The dipole moment μ_z of 1,3,2-diazaborole from energy bounds alone

1,3,2-Diazaborole, C₂H₅BN₂, is the planar ring NH–BH–NH–CH–CH, numbered 1 to 5 in that order. The ring atoms lie on a circle in the yz plane, with z pointing from its centre to B2 and numbers increasing from +z towards +y, and outside bonds are radial. Its bonds, and their symmetric copies, are N1–B2 = 1.43, N3–C4 = 1.39, C4–C5 = 1.37, N–H = 1.01, B–H = 1.19 and C–H = 1.09 Å. Ĥ is the Coulomb Hamiltonian of 6 π electrons (30 more are frozen) in 5 orbitals: π₁² π₂² π₃² of Hartree–Fock (RHF) in cc-pVDZ, and the 2 virtual π combinations closest to the STO-3G space. Its rounded integrals define a finite-basis problem, not the continuum one. Energies are in mEh, with totals counted from E(RHF) = −212.302 Eh. The Fock levels are π₁ −546 (27% each on N1 and N3), π₂ −410 (44% each on N1 and N3), π₃ −278 (32% each on C4 and C5), π₄ 328 (44% each on C4 and C5) and π₅ 345 (74% on B2). Percentages are uncertified weights of orbitals on atoms and, below, of vectors in excitations i → a of the RHF determinant (only the largest are listed).

ψ is the lowest of 28 ¹A₁ states (in C₂v), and A is the dipole moment μ_z, Σqz over all charges q, about the centre of nuclear charge (in D). Operators are projected on these states. Enclose ⟨A⟩ in ψ from the concavity of the lowest energy of Ĥ + λA, using a sharp floor under the second level and these trial states, found anew at each λ in fixed orbitals: Ritz vectors in the Hartree–Fock determinant's Krylov spaces. Bounds are rounded outwards. Widths are taken from the printed bounds; other table entries, intermediate steps and diagnostics use unrounded values.

As exceptions, the worked example's bounds on ⟨A⟩, its δ, each λ* and ratios quoted in the text come from the printed numbers. The Ritz bound U is rounded up, and Temple's L down.

Shell by shell, RHF gives −2.067 (frozen electrons) − 2×0.036 (π₁) − 2×1.129 (π₂) + 2×1.919 (π₃) ≈ −0.56. A's spectrum lies between A₋ = −21.2 and A₊ = 13. With ψ as a trial state, the lowest ¹A₁ level of Ĥ + λ(A + 0.6) obeys E₀(λ) ≤ E₀(0) + λ(⟨A⟩ + 0.6). So ⟨A⟩ is enclosed by a Ritz bound U ≥ E₀(0) and Temple's L = E − σ²/(β − E) ≤ E₀(±λ), where E and σ are a trial state's mean energy and spread. β is the second level (at λ = 0, 79% π₃ → π₅) rounded down, and is proved by an untimed Cholesky factorization after lifting the lowest state. λ is in mEh per D.

Krylov 4 (4 functions) has U = −35.439. At λ = 2, L = −35.7495 − 7.7367²/(332 + 35.7495) ≈ −35.913, so ⟨A⟩ ≥ −0.6 + (−35.913 + 35.439)/2 ≈ −0.84. At λ = −2, L = −35.3829 − 6.8734²/(347 + 35.3829) ≈ −35.507, so ⟨A⟩ ≤ −0.6 + (−35.439 + 35.507)/2 ≈ −0.56.
λ | E | σ | β | L | ⟨A⟩
−10 | −37.685 | 10.1 | 365 | −37.939 | ≤ −0.35
−5 | −35.772 | 7.40 | 356 | −35.912 | ≤ −0.50
−2 | −35.383 | 6.87 | 347 | −35.507 | ≤ −0.56
−1 | −35.379 | 6.93 | 343 | −35.507 | ≤ −0.53
−0.5 | −35.401 | 7.00 | 341 | −35.532 | ≤ −0.41
0 | −35.439 | 7.09 | 340 | −35.574 | –
0.5 | −35.493 | 7.22 | 338 | −35.633 | ≥ −0.99
1 | −35.562 | 7.37 | 336 | −35.709 | ≥ −0.87
2 | −35.749 | 7.74 | 332 | −35.913 | ≥ −0.84
5 | −36.698 | 9.30 | 318 | −36.943 | ≥ −0.91
10 | −39.606 | 12.9 | 294 | −40.104 | ≥ −1.07

Summed over excited states, the uncertified curvature −E₀″(0) is χ = 2×1.74²/376 (79% π₃ → π₅) + 2×3.38²/476 (81% π₂ → π₄) + 2×0.716²/565 (70% π₁ → π₅) + … ≈ 0.0660. If the uncertainty δ = U − L(0) = 0.135 and χ stayed constant, ±λ would give a width of 2δ/λ + χλ, which is least, 0.27, at λ* = √(0.270/0.0660) ≈ 2.0. Of the actual 0.28, rounding aside, about 49% comes from curvature, 33% from the errors of L and the rest from the error of U. Upper bounds E cannot replace L: doing so at λ = ±0.1 would claim [−0.6946, −0.6883], and miss the true −0.6969.

For each trial space, trying round λ in a range set by λ*, the excitation gap and A's spread, and with the width in units of 0.138, the distance from RHF's −0.559 to the uncertified true −0.697:
trial | dimension | ms each | δ | λ* | best λ tried | lower | upper | width
RHF | 1 | <0.1 | 92 | 53 | ±20 | −9 | 5 | 100
Krylov 2 | 2 | <0.1 | 10 | 17 | 10, −20 | −2.4 | 0.6 | 22
Krylov 4 | 4 | 0.2 | 0.14 | 2.0 | ±2 | −0.84 | −0.56 | 2.0
Krylov 6 | 6 | 0.3 | 0.0036 | 0.33 | ±0.5 | −0.722 | −0.673 | 0.36
Krylov 8 | 8 | 0.3 | 0.00021 | 0.080 | ±0.1 | −0.703 | −0.691 | 0.087

From Krylov 4 to Krylov 8, δ shrinks 670-fold and the width 23-fold. The RHF value, −0.5592, is first excluded by Krylov 4, and Krylov 8 proves that correlation in this space lowers ⟨A⟩ by 0.131 to 0.144 D. ⟨A⟩ is negative, as Krylov 4 is the first to prove. Of the uncertified shift, −0.138, changes of occupation (chiefly π₁ −0.016, π₂ −0.012, π₃ −0.055, π₄ +0.062 and π₅ +0.021) supply 0.046. The other −0.184 is off-diagonal, A_pq times the density matrix, with its largest terms from π₁–π₃ (2×3.48×(−0.0131) ≈ −0.091), π₃–π₅ (2×2.10×(−0.0186) ≈ −0.078) and π₁–π₅ (2×0.579×(−0.0303) ≈ −0.035).